Bosons at fillings 1, 2 and 10 of the lowest Landau level, with dipolar repulsion

Spinless bosons on the infinite plane are confined to the lowest Landau level, with ν particles per flux quantum. Lengths are in magnetic lengths. Parallel dipoles stand side by side in a frozen Gaussian transverse state with oscillator length 0.5. The net contact term is tuned to zero, and the rest falls as 1/r³. The pair potential is v(r) = (4/√π) ∫₀^∞ s² exp(−s²r²) ds/(1 + 0.5s²)^(3/2). We bound ε, the least interaction energy per particle less the uniform mean field, in this projected model.

Bounds are rounded outwards: lower ones and their terms down, and upper ones (the trial states' energies) up. Gaps and percentages come from the printed numbers.

The guiding centres Rⱼ have a structure factor s = ⟨|Σⱼ exp(ik·Rⱼ)|²⟩/N ≥ 0, averaged over angles and without the mean density's peak. Write x = k² and [f] = ∫s f exp(−x/2) dx. A particle has on average aₘ = 2ν − 2(−1)ᵐ + [Lₘ] ≥ 0 partners of relative angular momentum m, with Laguerre's Lₘ(x). The statistics make aₘ = 0 for odd m. With U = v̂/(4π), ε = ε₀ + [U]/2, where ε₀ = −½∫U exp(−x/2) dx = −0.4207, rounded down. Since s ≥ 0, any W ≤ U has [W] ≤ [U]. A certificate is a W whose moment the constraints bound from below. Interval arithmetic proves each inequality for all x > 0.

ν = 1.
W = −0.05L₁ + 0.011L₃ + 0.007L₄ + 0.003L₅ = −0.029 − 0.026x + 0.105x²/2 − 0.069x³/6 + 0.022x⁴/24 − 0.003x⁵/120 ≤ U

x | 0.5 | 1 | 2 | 4 | 6.5 | 10 | 14
U | 0.5255 | 0.4483 | 0.3625 | 0.2747 | 0.2165 | 0.1696 | 0.1372
W | −0.0303 | −0.0131 | 0.0509 | 0.1801 | 0.2082 | 0.1277 | 0.1101

So [W] = 0.086 + 0.058ν + 0.007a₄, and ε ≥ −0.4207 + 0.0720 = −0.3487.

ν = 2.
W = −0.038L₁ + 0.007L₃ = −0.031 + 0.017x + 0.021x²/2 − 0.007x³/6 ≤ U

x | 0.5 | 1 | 2 | 4 | 7.4 | 10 | 15
U | 0.5255 | 0.4483 | 0.3625 | 0.2747 | 0.2018 | 0.1696 | 0.1311
W | −0.0200 | −0.0047 | 0.0357 | 0.1303 | 0.1970 | 0.0223 | −1.351

So [W] = 0.062 + 0.062ν, and ε ≥ −0.4207 + 0.0930 = −0.3277.

ν = 10. Use the same certificate.

So [W] = 0.062 + 0.062ν, and ε ≥ −0.4207 + 0.3410 = −0.0797.

From above, a condensate with one vortex in each cell of area 2π has ε = νΣU(G²) exp(−G²/2), over nonzero reciprocal vectors. The triangular lattice's first shells, of six each, have G² = 4π/√3 times 1, 3 and 4, where U = 0.2040, 0.1010 and 0.08147. The table sums all shells, unrounded.

State | ν = 1 | ν = 2 | ν = 10
triangular vortex lattice | 0.033 | 0.066 | 0.326
square vortex lattice | 0.040 | 0.079 | 0.392

Optimized lower bounds follow, first from the pair constraints up to a given m, and last with one group of them left out.

Constraints | ν = 1 | ν = 2 | ν = 10 | Time
s ≥ 0 alone | −0.421 | −0.421 | −0.421 | –
m ≤ 1 | −0.421 | −0.421 | −0.421 | 0.04 s
m ≤ 3 | −0.358 | −0.326 | −0.072 | 0.03 s
m ≤ 5 | −0.346 | −0.315 | −0.056 | 0.04 s
m ≤ 7 | −0.346 | −0.315 | −0.056 | 0.05 s
m ≤ 11 | −0.344 | −0.312 | −0.053 | 0.06 s
m ≤ 15 | −0.344 | −0.312 | −0.053 | 0.09 s
m ≤ 19 | −0.344 | −0.312 | −0.053 | 0.1 s
m ≤ 19 without the statistics' zeros | −0.421 | −0.421 | −0.421 | –
m ≤ 19 without aₘ ≥ 0 | −0.356 | −0.324 | −0.063 | –

With gaps relative to |ε₀|:
At ν = 1, −0.344 ≤ ε ≤ 0.033 (90%).
At ν = 2, −0.312 ≤ ε ≤ 0.066 (90%).
At ν = 10, −0.053 ≤ ε ≤ 0.326 (90%).

The first amplitudes at the relaxations' optima are uncertified, and 0 means under 0.0005.

m | 0 | 2 | 4 | 6
pseudopotential Vₘ | 0.495 | 0.0427 | 0.0157 | 0.00857
ν = 1: aₘ with pair constraints | 0.72 | 7.38 | 0 | 4.36
in the best trial state | 2.32 | 6.13 | 0 | 8.57
ν = 2: aₘ with pair constraints | 3.03 | 13.55 | 0 | 12.36
in the best trial state | 4.64 | 12.26 | 0 | 17.14
ν = 10: aₘ with pair constraints | 21.58 | 62.65 | 0 | 80.25
in the best trial state | 23.19 | 61.31 | 0 | 85.71